Lower bounds from smaller clusters, for ⁷Li K⁻ μ⁻ μ⁻

Four point charges move in continuous three-dimensional space, with H = Σ pᵢ²/2mᵢ + Σᵢ<ⱼ qᵢqⱼ/rᵢⱼ and ħ = 1. Particles 1 to 4 are ⁷Li, K⁻, μ⁻, μ⁻, with charges +3, −1, −1, −1 and masses 61.84, 4.672, 1, 1 in muon masses, so that energies are in muonic hartree. Only Coulomb forces act, and nothing decays. E is the bottom of the spectrum, at zero total momentum, with identical particles symmetric in space. Labels such as 12 name groups of particles. Bound E by splitting H.

Bounds are rounded outwards (lower ones down, upper ones up). Gaps, and percentages of them, come from the printed numbers.

If H is split into pieces, E is at least the sum of their ground energies. An attraction −g/r with kinetic energy νk²/2, where the momentum k is conjugate to the separation, has the ground energy −g²/(2ν). An isolated pair has ν = 1/mᵢ + 1/mⱼ:
attracting pairs | g | ν | energy alone
12 | 3 | 1/61.84 + 1/4.672 | −19.55
13, 14 | 3 | 1/61.84 + 1 | −4.428

Drop the repulsions (23, 24, 34) and divide each particle's kinetic energy equally among its attractions. Rounded down, the pairs get ν₁₂ = 0.2194; ν₁₃ = ν₁₄ = 1.005, so E ≥ −½[9/0.2194 + 2 × 9/1.005] ≥ −29.466. Better, particle 1 gives all to 12. Then ν₁₂ = 0.2302; ν₁₃ = ν₁₄ = 1, and E ≥ −½[9/0.2302 + 2 × 9/1] ≥ −28.549.

At zero total momentum p₁ can be eliminated, and any combination Σcₙpₙ with cⱼ − cᵢ = 1 (and c₁ = 0) is conjugate to the separation of i and j. A semidefinite program picks
k₁₂ = p₂ + 0.057p₃ + 0.057p₄, ν₁₂ = 0.23
k₁₃ = 0.003p₂ + p₃ + 0.008p₄, ν₁₃ = 1.014
k₁₄ = 0.003p₂ + 0.008p₃ + p₄, ν₁₄ = 1.014
To three decimals, Σνk² is 0.23p₂² + 1.015p₃² + 1.015p₄² + 0.032p₂·p₃ + 0.032p₂·p₄ + 0.034p₃·p₄, and twice the kinetic energy is 0.23p₂² + 1.016p₃² + 1.016p₄² + 0.032p₂·p₃ + 0.032p₂·p₄ + 0.032p₃·p₄. Unrounded, the latter minus the former is positive semidefinite. So E ≥ −½[9/0.23 + 2 × 9/1.014] ≥ −28.441.

A triple can also keep part of a repulsion. Each takes a positive part of the kinetic form, which fixes its three ν (rounded here, with their shares of the isolated values; the rest of each is spent in triples that lack that pair). Its energy is at least inf (hφ)/φ for its Hamiltonian h and any φ > 0 (Barta). Here log φ is a polynomial of 255 terms in compactified distances, and Bernstein expansions verify the infimum. With optimized shares:
123 (and likewise 124): potential −1.5/r₁₂ − 1.44/r₁₃ + 1/r₂₃, with ν₁₂ = 0.1151 (50%), ν₁₃ = 0.3070 (30%), ν₂₃ = 0.3848 (32%). Its pair 12 alone would have −9.774, and the triple is above −10.1655.
134: potential −1.56/r₁₃ − 1.56/r₁₄ + 1/r₃₄, with ν₁₃ = 0.7085 (70%), ν₁₄ = 0.7085 (70%), ν₃₄ = 1.3287 (66%). Its pair 13 alone would have −1.717, and the triple is above −2.2742.
So E ≥ −2 × 10.1655 − 2.2742 ≥ −22.606.

From above, 200 correlated Gaussians give E ≤ −22.514, in ball arithmetic. Relative to that energy:
pieces | E ≥ | gap | seconds
pairs, equal shares | −29.466 | 31% | –
pairs, tuned shares | −28.549 | 27% | –
pairs, mixed momenta | −28.441 | 26% | 0.03
triples | −22.606 | 0.41% | 47
Thus −22.606 ≤ E ≤ −22.514, from the row for triples. Triples close 98% of the gap that pairs leave.

The rest is uncertified. The triples' own trial energies add up to −22.548, so up to about 63% of their gap comes from bounding them, and the rest from the splitting. With the repulsions dropped, the best triples would give about −28.4. In the Gaussian state the repulsion is 3.34 (23, 24) and 0.970 (34), or 73% of the pairs' gap of 5.927. Each triple's mean in that state exceeds its bound. The last column is the loss, relative to |E|, of the best splitting without that triple and its copies.
triple | mean | excess, over all copies | loss without it
123 (×2) | −10.1291 | 0.0728 | 19%
134 | −2.2564 | 0.0178 | 4.9%

The relaxations' optimal ⟨1/r⟩, beside the Gaussian state's:
pairs | coupling | pairs' optimum | triples' optimum | Gaussians
12 | −3 | 13.0 | 13 | 13.0
13, 14 | −3 | 2.96 | 1.8 | 1.74
23, 24 | +1 | dropped | 1.7 | 1.67
34 | +1 | dropped | 0.94 | 0.970